The lowest π level of OB¹²⁺ at R = 0.44, by local energies

In atomic units and in the 3D continuum, one electron has h = −∇²/2 − 8/r₁ − 5/r₂, with the two centres fixed 0.44 apart. Bound its lowest energy E with angular momentum 1 about the axis.

Final and intermediate bounds are rounded outwards (lower ones down, upper ones up), with their coefficients and those of P rounded in the safe direction. Gaps come from the printed bounds.

1. The united atom. Giving the centres 8/13 and 5/13 of the kinetic energy makes h an average of two atoms of charge 13, whose lowest level here has n = 2: E ≥ −13²/8 = −21.125.

2. Separation. Put ξ = (r₁ + r₂)/0.44, η = (r₂ − r₁)/0.44, x = (1 − η)/2 and ψ = ρe^(iφ)·(ξ + c)^σ·e^(βη − pξ)P(x), with σ = 5.72/(2p) − 2. Then hψ/ψ + 2p²/0.44² = (GP/P − f)/(2r₁r₂), where y = 1/(ξ + c),
f = σ[2pc + σ + 3 − 2(p(c² − 1) + c(σ + 1))y + (σ − 1)(c² − 1)y²] and GP = x(1 − x)(4(p² − β²)P + 4βP′ − P″) + (1 − 2x)((4β − 1.32)P − 2P′).
By Barta's inequality, P > 0 and GP ≥ P·max f prove that h, at angular momentum 1, is at least −2p²/R², with R the distance between the centres. P comes from the power series, and a polynomial is nonnegative on [0, 1] if its coefficients' running sums are. Here ρ and φ are cylindrical coordinates.
At p = 1.3, σ = 5.72/2.6 − 2 = 0.2, and c = 0.7 gives f ≤ 1.004 − 0.070y + 0.082y² ≤ 1.004 for 0 < y ≤ 1/1.7.
With β = 0.4, P = 1 − 0.37x + 0.62x² has GP − 1.004P = 0.016 + 0.03588x + 0.14992x² + 3.7276x³ − 3.7944x⁴, with running sums 0.016, 0.05188, 0.2018, 3.9294, 0.135.
So E ≥ −2·1.3²/0.44² = −4225/242 ≥ −17.4587.
At p = 1.28, σ = 5.72/2.56 − 2 ≈ 0.23438, and c = 0.67 gives f ≤ 1.1601 − 0.0570y + 0.0989y² ≤ 1.1615 for 0 < y ≤ 1/1.67.
With β = 0.4, P = 1 − 0.441x + 0.545x² − 0.072x³ + 0.11x⁴ has GP − 1.1615P = 0.0005 + 0.0027415x + 0.0086449x² + 0.0034776x³ + 0.4242638x⁴ + 0.3106752x⁵ − 0.650496x⁶, with running sums 0.0005, 0.0032415, 0.0118864, 0.015364, 0.4396278, 0.750303, 0.099807.
So E ≥ −2·1.28²/0.44² = −2048/121 ≥ −16.9257.
At p = 1.2771, σ = 5.72/2.5542 − 2 ≈ 0.23945, and c = 0.6697 gives f ≤ 1.18528 − 0.06021y + 0.10044y² ≤ 1.18528 for 0 < y ≤ 1/1.6697.
With β = 0.5, P = 1 − 0.2527x + 0.4625x² + 0.0142x³ + 0.0903x⁴ + 0.0208x⁵ + 0.0144x⁶ has GP − 1.18528P = 0.00012 + 0.000421896x + 0.000143318372x² − 0.000654775872x³ + 0.000279971988x⁴ − 0.000146169596x⁵ + 0.32292230202x⁶ − 0.227737200896x⁷ − 0.079544702016x⁸, with running sums 0.00012, 0.000541896, 0.000685214372, 0.0000304385, 0.000310410488, 0.000164240892, 0.323086542912, 0.095349342016, 0.01580464.
So E ≥ −2·1.2771²/0.44² ≥ −16.8491.

3. A trial state. Take ρe^(iφ)·e^(−1.2ξ)Y with Y = 1 + 0.4η + 0.2η². The volume element is (ξ² − η²)dξ dη. So for charges Z₁ and Z₂ and a decay rate w in ξ, ⟨h⟩ = 2⟨w²(ξ² − 1) + (1 − η²)Y′²/Y² − R(Z₁ + Z₂)ξ − R(Z₁ − Z₂)η⟩/(R²⟨ξ² − η²⟩), with separate averages over ξ and η. The prefactor is harmonic, so it only changes the weights. The weight (ξ² − 1)e^(−2.4ξ) on ξ > 1 gives ⟨ξ⟩ = 133/68 and ⟨ξ²⟩ = 869/204. Also
Y² = 1 + 0.8η + 0.56η² + 0.16η³ + 0.04η⁴ and (1 − η²)Y′² = 0.16 + 0.32η − 0.32η³ − 0.16η⁴.
The weight (1 − η²)Y² has mean 1952/2625 on |η| < 1, and gives ⟨η⟩ = 19/122, ⟨η²⟩ = 41/183 and ⟨(1 − η²)Y′²/Y²⟩ = 8/61. So
⟨h⟩ ≈ 2(1.2²·3.259804 + 0.1311475 − 5.72·1.955882 − 1.32·0.1557377)/(0.44²(4.259804 − 0.2240437)), and ⟨h⟩ ≤ −16.8123.

Result: −16.8491 ≤ E ≤ −16.8123. Relative to the trial state's total binding, 16.8123, the gaps are 25.7% (united atom), 3.8% (P of degree 2), 0.67% (P of degree 4) and 0.22% (P of degree 6). Numerical separation gives −16.8180 (uncertified), 0.0311 above the lower bound and 0.0057 below the upper. At p = 1.2771, the best functions of ξ and η would have max f ≈ 1.178018 and min GP/P ≈ 1.190154 (uncertified), where the proof has 1.18528 for both.
With the centres' own energy 40/0.44, the total lies between 74.0599 and 74.0968, at least 82.0599 above the separated limit −8.

Second case. One electron has h = −∇²/2 − 8/r₁ − 5/r₂, with the two centres fixed 0.87 apart.

1. The united atom. As in the last case.

2. Separation. Put ξ = (r₁ + r₂)/0.87, η = (r₂ − r₁)/0.87, x = (1 − η)/2 and ψ = ρe^(iφ)·(ξ + c)^σ·e^(βη − pξ)P(x), with σ = 11.31/(2p) − 2. Then hψ/ψ + 2p²/0.87² = (GP/P − f)/(2r₁r₂), where y = 1/(ξ + c),
f = σ[2pc + σ + 3 − 2(p(c² − 1) + c(σ + 1))y + (σ − 1)(c² − 1)y²] and GP = x(1 − x)(4(p² − β²)P + 4βP′ − P″) + (1 − 2x)((4β − 2.61)P − 2P′).
At p = 2.44, σ = 11.31/4.88 − 2 ≈ 0.31762, and c = 0.78 gives f ≤ 2.263 − 0.045y + 0.085y² ≤ 2.265 for 0 < y ≤ 1/1.78.
With β = 0.8, P = 1 − 0.9x + 2.5x² has GP − 2.265P = 0.125 + 0.1019x + 0.37114x² + 53.31496x³ − 53.136x⁴, with running sums 0.125, 0.2269, 0.59804, 53.913, 0.777.
So E ≥ −2·2.44²/0.87² ≥ −15.7316.
At p = 2.32, σ = 11.31/4.64 − 2 = 0.4375, and c = 0.75 gives f ≤ 3.027 − 0.055y + 0.108y² ≤ 3.031 for 0 < y ≤ 1/1.75.
With β = 1, P = 1 − 0.83x + 1.58x² − 0.05x³ + 1.19x⁴ has GP − 3.031P = 0.019 − 0.00837x − 0.004548x² − 0.004014x³ + 22.572962x⁴ − 0.611496x⁵ − 20.860224x⁶, with running sums 0.019, 0.01063, 0.006082, 0.002068, 22.57503, 21.963534, 1.10331.
So E ≥ −2·2.32²/0.87² = −128/9 ≥ −14.2223.
At p = 2.271, σ = 11.31/4.542 − 2 ≈ 0.49009, and c = 0.738 gives f ≤ 3.3533 − 0.0642y + 0.1138y² ≤ 3.3541 for 0 < y ≤ 1/1.738.
With β = 1, P = 1 − 0.99x + 1.31x² − 0.45x³ + 0.57x⁴ + 0.05x⁵ + 0.21x⁶ has GP − 3.3541P = 0.0159 + 0.014223x + 0.02599864x² + 0.1105022x³ − 0.15692164x⁴ + 0.33955428x⁵ + 6.18106172x⁶ − 2.96303776x⁷ − 3.49225044x⁸, with running sums 0.0159, 0.030123, 0.05612164, 0.16662384, 0.0097022, 0.34925648, 6.5303182, 3.56728044, 0.07503.
So E ≥ −2·2.271²/0.87² ≥ −13.6279.

3. A trial state. Take ρe^(iφ)·e^(−2.06ξ)Y with Y = 1 + 0.9η + η² + 0.5η³. The weight (ξ² − 1)e^(−4.12ξ) on ξ > 1 gives ⟨ξ⟩ = 20209/13184 and ⟨ξ²⟩ ≈ 2.488197. Also
Y² = 1 + 1.8η + 2.81η² + 2.8η³ + 1.9η⁴ + η⁵ + 0.25η⁶ and (1 − η²)Y′² = 0.81 + 3.6η + 5.89η² + 2.4η³ − 4.45η⁴ − 6η⁵ − 2.25η⁶.
The weight (1 − η²)Y² has mean 9118/7875 on |η| < 1, and gives ⟨η⟩ = 1700/4559, ⟨η²⟩ = 15561/50149 and ⟨(1 − η²)Y′²/Y²⟩ = 3936/4559. So
⟨h⟩ ≈ 2(2.06²·1.488197 + 0.8633472 − 11.31·1.532843 − 2.61·0.3728888)/(0.87²(2.488197 − 0.3102953)), and ⟨h⟩ ≤ −13.5048.

Result: −13.6279 ≤ E ≤ −13.5048. Relative to the trial state's total binding, 13.5048, the gaps are 56.4% (united atom), 16.5% (P of degree 2), 5.3% (P of degree 4) and 0.91% (P of degree 6). Numerical separation gives −13.5099 (uncertified). At p = 2.271, the best functions of ξ and η would have max f ≈ 3.34788 and min GP/P ≈ 3.44468 (uncertified), where the proof has 3.3541 for both.
With the centres' own energy 40/0.87, the total lies between 32.3491 and 32.4723, at least 40.3491 above the separated limit −8.

Third case. One electron has h = −∇²/2 − 8/r₁ − 5/r₂, with the two centres fixed 1.3 apart.

1. The united atom. As in the last case.

2. Separation. Put ξ = (r₁ + r₂)/1.3, η = (r₂ − r₁)/1.3, x = (1 − η)/2 and ψ = ρe^(iφ)·(ξ + c)^σ·e^(βη − pξ)P(x), with σ = 16.9/(2p) − 2. Then hψ/ψ + 2p²/1.3² = (GP/P − f)/(2r₁r₂), where y = 1/(ξ + c),
f = σ[2pc + σ + 3 − 2(p(c² − 1) + c(σ + 1))y + (σ − 1)(c² − 1)y²] and GP = x(1 − x)(4(p² − β²)P + 4βP′ − P″) + (1 − 2x)((4β − 3.9)P − 2P′).
At p = 3.6, σ = 16.9/7.2 − 2 ≈ 0.34722, and c = 0.8 gives f ≤ 3.17 + 0.16y + 0.09y² ≤ 3.29 for 0 < y ≤ 1/1.8.
With β = 1.5, P = 1 − 0.6x + 5.5x² + 4.3x³ + 16x⁴ has GP − 3.29P = 0.01 + 0.354x + 0.431x² + 1.907x³ + 666.092x⁴ + 50.028x⁵ − 685.44x⁶, with running sums 0.01, 0.364, 0.795, 2.702, 668.794, 718.822, 33.382.
So E ≥ −2·3.6²/1.3² = −2592/169 ≥ −15.338.
At p = 3.33, σ = 16.9/6.66 − 2 ≈ 0.53754, and c = 0.8 gives f ≤ 4.766 − 0.033y + 0.090y² ≤ 4.776 for 0 < y ≤ 1/1.8.
With β = 1.7, P = 1 − 0.94x + 3.1x² + 1.29x³ + 5.97x⁴ + 7.51x⁵ has GP − 4.776P = 0.004 + 0.00704x + 0.084936x² + 0.070184x³ − 0.113756x⁴ + 498.124648x⁵ − 248.392776x⁶ − 246.294956x⁷, with running sums 0.004, 0.01104, 0.095976, 0.16616, 0.052404, 498.177052, 249.784276, 3.48932.
So E ≥ −2·3.33²/1.3² ≥ −13.123.

3. A trial state. Take ρe^(iφ)·e^(−2.86ξ)Y with Y = 1 + 1.6η + 2η² + 2η³ + 1.3η⁴. The weight (ξ² − 1)e^(−5.72ξ) on ξ > 1 gives ⟨ξ⟩ = 33049/24024 and ⟨ξ²⟩ ≈ 1.96200. Also
Y² = 1 + 3.2η + 6.56η² + 10.4η³ + 13η⁴ + 12.16η⁵ + 9.2η⁶ + 5.2η⁷ + 1.69η⁸ and (1 − η²)Y′² = 2.56 + 12.8η + 32.64η² + 51.84η³ + 42.4η⁴ − 2.24η⁵ − 50.56η⁶ − 62.4η⁷ − 27.04η⁸.
The weight (1 − η²)Y² has mean about 2.610395 on |η| < 1, and gives ⟨η⟩ = 7080/12223, ⟨η²⟩ ≈ 0.433032 and ⟨(1 − η²)Y′²/Y²⟩ = 64512/26603. So
⟨h⟩ ≈ 2(2.86²·0.962 + 2.42499 − 16.9·1.37567 − 3.9·0.579236)/(1.3²(1.96200 − 0.433032)), and ⟨h⟩ ≤ −11.775.

Result: −13.123 ≤ E ≤ −11.775. Relative to the trial state's total binding, 11.775, the gaps are 79.4% (united atom), 30.3% (P of degree 4) and 11.4% (P of degree 5). Numerical separation gives −11.780 (uncertified). At p = 3.33, the best functions of ξ and η would have max f ≈ 4.7698 and min GP/P ≈ 6.4320 (uncertified), where the proof has 4.776 for both.
With the centres' own energy 40/1.3, the total lies between 17.646 and 18.995, at least 25.646 above the separated limit −8.